Stability against breakup of charges (−2, +5, −1, −1, −1) of masses (10, 1, 1, 1, 1)

Five point charges move in continuous three-dimensional space, with H = Σ pᵢ²/2mᵢ + Σᵢ<ⱼ qᵢqⱼ/rᵢⱼ and ħ = 1. Particles 1 to 5 have charges −2, +5, −1, −1, −1 and masses 10, 1, 1, 1, 1. E is the bottom of the spectrum, at zero total momentum. No exclusion principle is imposed, as if identical particles were bosons or all had different internal states. Labels such as 12 name groups of particles. Is there a bound state, and by how much?

All bounds are rounded outwards (lower ones down, upper ones up). Percentages come from the printed numbers and, except the first trial function's, are rounded down.

By the HVZ theorem the continuum starts at the lowest breakup into two fragments. A trial energy proves binding only against lower bounds on those. A fragment with no attraction counts as 0, and a pair with attraction −g/r and ν = 1/mᵢ + 1/mⱼ has −g²/(2ν). Triples are bounded below by a verified local energy (Barta) or by their pairs, and quadruples by a splitting into triples. Upper bounds come from Gaussians or from their own breakups. Rounded outwards:
12: g = 10, ν = 1.1, energy [−45.455, −45.454]
23, 24, 25: g = 5, ν = 2, energy −6.25
123, 124, 125: [−49.246, −49.136], at least 8.0% below its pair 12
234, 235, 245: [−11.507, −11.437], at least 82% below its pair 23
1234, 1235, 1245: [−51.789, −51.412]
2345: [−15.538, −15.337]

The breakups, up to symmetry, are:
fragments | their charges | energy
1234 + 5 | +1, −1 | [−51.789, −51.412]
123 + 45 | +2, −2 | [−49.246, −49.136]
345 + 12 | −3, +3 | [−45.455, −45.454]
2345 + 1 | +2, −2 | [−15.538, −15.337]
234 + 15 | +3, −3 | [−11.507, −11.437]
134 + 25 | −4, +4 | −6.25
1345 + 2 | −5, +5 | 0
The lowest is 1234 + 5. If the lowest breakup has oppositely charged fragments, their 1/r tail binds them. Here every breakup is of that type. So the system is bound whatever a trial function gives.

A first trial function is exp(−Σ aᵢⱼrᵢⱼ²), with a₁₂ = 23, a₂₃ = a₂₄ = a₂₅ = 0.39 and the rest zero. Its kinetic energy is (3/2)Σaν ≈ (3/2)(23 × 1.1 + 3 × 0.39 × 2) ≈ 41.5. Each ⟨1/r⟩ is √(8/(πΩ)), where Ω is the pair's resistance in a network of conductances aᵢⱼ: Ω₁₂ = 0.04348, Ω₁₃ = Ω₁₄ = Ω₁₅ = 2.608, Ω₂₃ = Ω₂₄ = Ω₂₅ = 2.564, Ω₃₄ = Ω₃₅ = Ω₄₅ = 5.128. The potential energy is −10 × 7.653 + 6 × 0.9881 − 15 × 0.9966 + 3 × 0.7047 ≈ −83.4. The total, about −41.9, is 19% short of −51.789.

Sums of such Gaussians, symmetrized and with every aᵢⱼ locally optimized as a random search adds terms, under a growing cap on their widths, give in ball arithmetic the upper bounds U. Margins are relative, and rounded down.
Gaussians | U | margin below −51.789 | below −51.412 (no proof) | seconds
1 | −45.0 | −13.2% | −12.5% | 0.02
4 | −52.0 | 0.407% | 1.14% | 0.09
12 | −52.4 | 1.17% | 1.92% | 0.6
35 | −52.536 | 1.44% | 2.18% | 1.6
100 | −52.545 | 1.45% | 2.20% | 5.2
300 | −52.546 | 1.46% | 2.20% | 35

U first passes −51.789 with four Gaussians. The system is bound, by at least 0.757. A separate splitting of H into triples gives E ≥ −53.34, so the binding energy is at most 1.93.

In the last trial state (⟨1/r⟩ is rounded so as to raise the energy, and ⟨r⟩ is uncertified):
pairs | qᵢqⱼ | ⟨1/r⟩ | ⟨r⟩ | ⟨r⟩ of the pair alone
12 | −10 | 9.1556 | 0.163 | 0.165
13, 14, 15 | +2 | 1.8470 | 0.822 | –
23, 24, 25 | −5 | 1.8630 | 0.832 | 0.600
34, 35, 45 | +1 | 1.1093 | 1.22 | –